Weighted clusters for the spin-1 bilinear-biquadratic model on a modulated simple cubic lattice, J = (1, 0.5), b = −0.5

Spins 1 sit on an infinite simple cubic lattice with a periodic pattern of couplings. Its 3D cell has four sites (A1 to A4), and A3(1,0,0) is A3 shifted by (1,0,0) cells. Each cell's twelve bonds form two symmetry classes:
class 1, J₁ = 1: A1–A2, A1–A3(1,0,0), A1–A4, A2–A3(1,1,0), A2–A4(0,0,−1), A3–A4 (making a connected net)
class 2, J₂ = 0.5: A1–A2(1,0,1), A1–A3(1,1,1), A1–A4(1,1,0), A2–A3, A2–A4(0,1,0), A3–A4(−1,0,−1) (making a connected net)
H = Σ J [Sᵢ·Sⱼ + b (Sᵢ·Sⱼ)²] counts each bond once, with b = −0.5 and ħ = 1. Bound the ground-state energy per site, e.

Bounds are rounded outwards (lower ones down, upper ones up). Unless stated otherwise, gaps and percentages come from the printed numbers.

Let c₁, c₂ be the means of ⟨S·S⟩ over each class and q₁, q₂ those of ⟨(S·S)²⟩ over each class. Then e = 1.5 c₁ + 0.75 c₂ − 0.75 q₁ − 0.375 q₂. One bond has S·S = −2, −1, 1 at total spin 0, 1, 2, with levels −4, −1.5, 0.5 in class 1; −2, −0.75, 0.25 in class 2. Term by term, e ≥ −(3/2) × 4 − (3/2) × 2 = −9.0000.

Any state bounds e from above. These repeat a unit along the given cell vectors, perhaps with commuting or disjoint gates on top, so that interval arithmetic can evaluate them on the infinite lattice.
optimized unit | repeated by | e ≤
eight unentangled spins | (1,1,0) (1,0,1) (0,1,1) | −4.5 + 10⁻⁶
one 10-site and one 6-site cluster | (2,2,0) (1,0,1) (0,1,1) | −4.7229
one 10-site and one 6-site cluster joined by four 3-site and two 2-site gates | (2,2,0) (1,0,1) (0,1,1) | −4.8359

For Anderson's cluster bound, spread one cell's total couplings, 6 for c₁, 3 for c₂, −3 for q₁ and −1.5 for q₂, over the matching terms in a cluster, to make an operator W. Averaged over its symmetry copies, ⟨W⟩ = 4e in the ground state, so e ≥ λ/4 for its lowest eigenvalue λ. The weights can be tuned, and other terms added with weights that cancel over equivalent places, since neither changes that average. These are five of 32 clusters tried with tuned weights, each the best trade-off of bound and simplicity in its size range, except IV, picked as a weaker contrast:
I, a square: A1, A2, A3, A4
II, a class-1 bond with four of its ten neighbours: A1, A2, A3, A4(1,1,0), A4, A3(1,1,0)
III, a square with four of its 16 neighbours: A1, A2, A3, A4, A2(0,−1,0), A3(1,1,1), A2(0,0,1), A3(1,0,0)
IV, A1 with three of its six neighbours and four further sites: A1, A2, A4, A3(1,0,0), A3, A2(0,−1,0), A4(0,0,−1), A1(−1,−1,−1)
V, a square with six of its 16 neighbours: A1, A2, A3, A4, A2(0,−1,0), A3(1,1,1), A2(0,0,1), A3(1,0,0), A2(1,0,1), A3(1,0,1)

The table has certified lower bounds on e, with the number of free weights in brackets. The gap is from a row's best bound to the best trial state's energy, relative to 3.3359, that state's depth below the infinite-temperature energy −1.5.
cluster | sites | bonds by class | equal weights | tuned weights | added pair terms | added four-site terms | gap | seconds
I | 4 | 3+1 | −6.5603 | −6.5152 (2) | none free | none free | 50% | <0.1
II | 6 | 5+2 | −6.0056 | −5.7717 (4) | −5.7717 (6) | none free | 28% | 0.2
III | 8 | 7+3 | −5.7981 | −5.4651 (8) | −5.4623 (16) | −5.4611 (30) | 19% | 6
IV | 8 | 6+6 | −5.7052 | −5.6334 (4) | −5.6334 (8) | none free | 24% | 0.5
V | 10 | 7+6 | −5.6904 | −5.2494 (12) | −5.2404 (30) | not run | 12% | 35
On V, tuned weights close 52% of the gap from −5.6904 and added pair terms 1.1%.

Number the sites of V from 1 to 10. Each row's terms share its weight evenly.
for | terms | equal weight | mean in a ground state of that W | tuned weight
c₁ | 1–2, 3–4 | 12/7 | −1.335 | 2
c₁ | 1–4 | 6/7 | −1.152 | 2.3
c₁ | 1–8, 4–7 | 12/7 | −0.992 | 2.1
c₁ | 5–8, 6–7 | 12/7 | −1.750 | −0.4
c₂ | 1–6, 4–5 | 1 | −0.883 | 1.8
c₂ | 1–9, 4–10 | 1 | −0.883 | 1.7
c₂ | 2–3 | 0.5 | −1.454 | −0.2
c₂ | 9–10 | 0.5 | −1.774 | −0.3
q₁ | 1–2, 3–4 | −6/7 | 2.563 | −1
q₁ | 1–4 | −3/7 | 2.282 | −0.7
q₁ | 1–8, 4–7 | −6/7 | 2.130 | −0.9
q₁ | 5–8, 6–7 | −6/7 | 3.356 | −0.4
q₂ | 1–6, 4–5 | −0.5 | 1.987 | −0.6
q₂ | 1–9, 4–10 | −0.5 | 1.987 | −0.6
q₂ | 2–3 | −0.25 | 2.756 | −0.2
q₂ | 9–10 | −0.25 | 3.400 | −0.1
Equal weights let c₁ be −1.750 on 5–8 but −0.992 on the equivalent 1–8. Tuning gives these two terms the weights −0.20 and 1.1, and both means become −1.217 in a mixture of the tuned W's lowest states. For total Sᶻ = 0, 1, 2, 3, 4, W's lowest levels are −21.0022, −20.9216, −20.7617, −20.5101, −20.1593, and no other sector goes below the least of them. With these rounded weights, interval Cholesky factorization proves W ≥ −21.0022, so e ≥ −5.2506. The table's −5.2494 comes from a separate certificate, with the weights tuned to seven decimals.

That optimum still tells apart operators that the lattice makes equivalent. Added terms equalize the sets (a), (b) and (c) in turn, each the best of up to four tried, using eight of the 18 further free weights.
set | added terms | mean just before its turn | weight
(a) | S·S on 1–3, 2–4 | 0.979 | −0.49
(a) | S·S on 1–5, 4–6 | 0.979 | −0.07
(a) | S·S on 1–7, 4–8 | 0.978 | −1.86
(a) | S·S on 2–8, 3–7 | 0.987 | 2.3
(a) | S·S on 7–10, 8–9 | 0.985 | 0.12
(b) | S·S on 2–5, 3–6 | −1.165 | 0.14
(b) | S·S on 2–7, 3–8 | −1.187 | 0.15
(b) | S·S on 5–9, 6–10 | −1.236 | −0.29
(c) | (S·S)² on 1–10, 4–9 | 1.014 | 1.4
(c) | (S·S)² on 2–6, 3–5 | 1.009 | −0.44
(c) | (S·S)² on 5–10, 6–9 | 1.008 | −0.96
The 16 earlier weights are now 2.09, 1.93, 2.01, −0.03, 1.81, 1.43, 0.13, −0.37, −0.94, −0.91, −1.01, −0.14, −0.66, −0.77, 0.01, −0.08. With this rounding, W ≥ −20.9707, so e ≥ −5.2427, a gain of 0.0079. With unrounded weights, the three steps bring 53%, 31% and 17% of the gain (101% in all, owing to rounding). The table's −5.2404 comes from a separate certificate, with all 30 free weights tuned to seven decimals.

The best lower bound is the table's entry for V with added pair terms, whose certificate isn't printed. So −5.2404 ≤ e ≤ −4.8359, which is 0.3359 to 0.7404 below the unentangled state's −4.5. Diagonalizing 12 sites with periods (1,1,2) (1,0,0) (0,1,−1) gives an uncertified −3.7584, which the upper bound rules out for the infinite lattice.
uncertified mean | optimum of cluster V | best trial state | difference × coefficient in e
c₁ | −1.2048 | −1.1621 | 0.0641
c₂ | −1.1579 | −0.9159 | 0.1815
q₁ | 2.3044 | 2.2412 | 0.0474
q₂ | 2.2305 | 1.9333 | 0.1115
The last column adds up to 0.4045, which is cluster V's gap.

Retuning cluster III, without added terms, at other values of b gives these bounds, beside its uncertified means:
b | e ≥ | c₁ | c₂ | q₁ | q₂
−1.1 | −8.7187 | −1.11 | −1.38 | 2.30 | 2.70
−0.9 | −7.6267 | −1.13 | −1.38 | 2.29 | 2.67
−0.7 | −6.5417 | −1.15 | −1.38 | 2.29 | 2.63
−0.3 | −4.3990 | −1.19 | −1.37 | 2.26 | 2.54
−0.1 | −3.3465 | −1.20 | −1.37 | 2.24 | 2.48
0.3 | −1.3049 | −1.20 | −1.32 | 2.15 | 2.29
Used as a trial state at another b, the original ground state has energy e + (1.5 q₁ + 0.75 q₂)(b + 0.5), which can't be below that row's bound. Since e ≤ −4.8359, b = 0.3 gives 1.5 q₁ + 0.75 q₂ ≥ (−1.3049 + 4.8359)/0.8 ≥ 4.413 and b = −1.1 gives 1.5 q₁ + 0.75 q₂ ≤ (−8.7187 + 4.8359)/(−0.6) ≤ 6.472.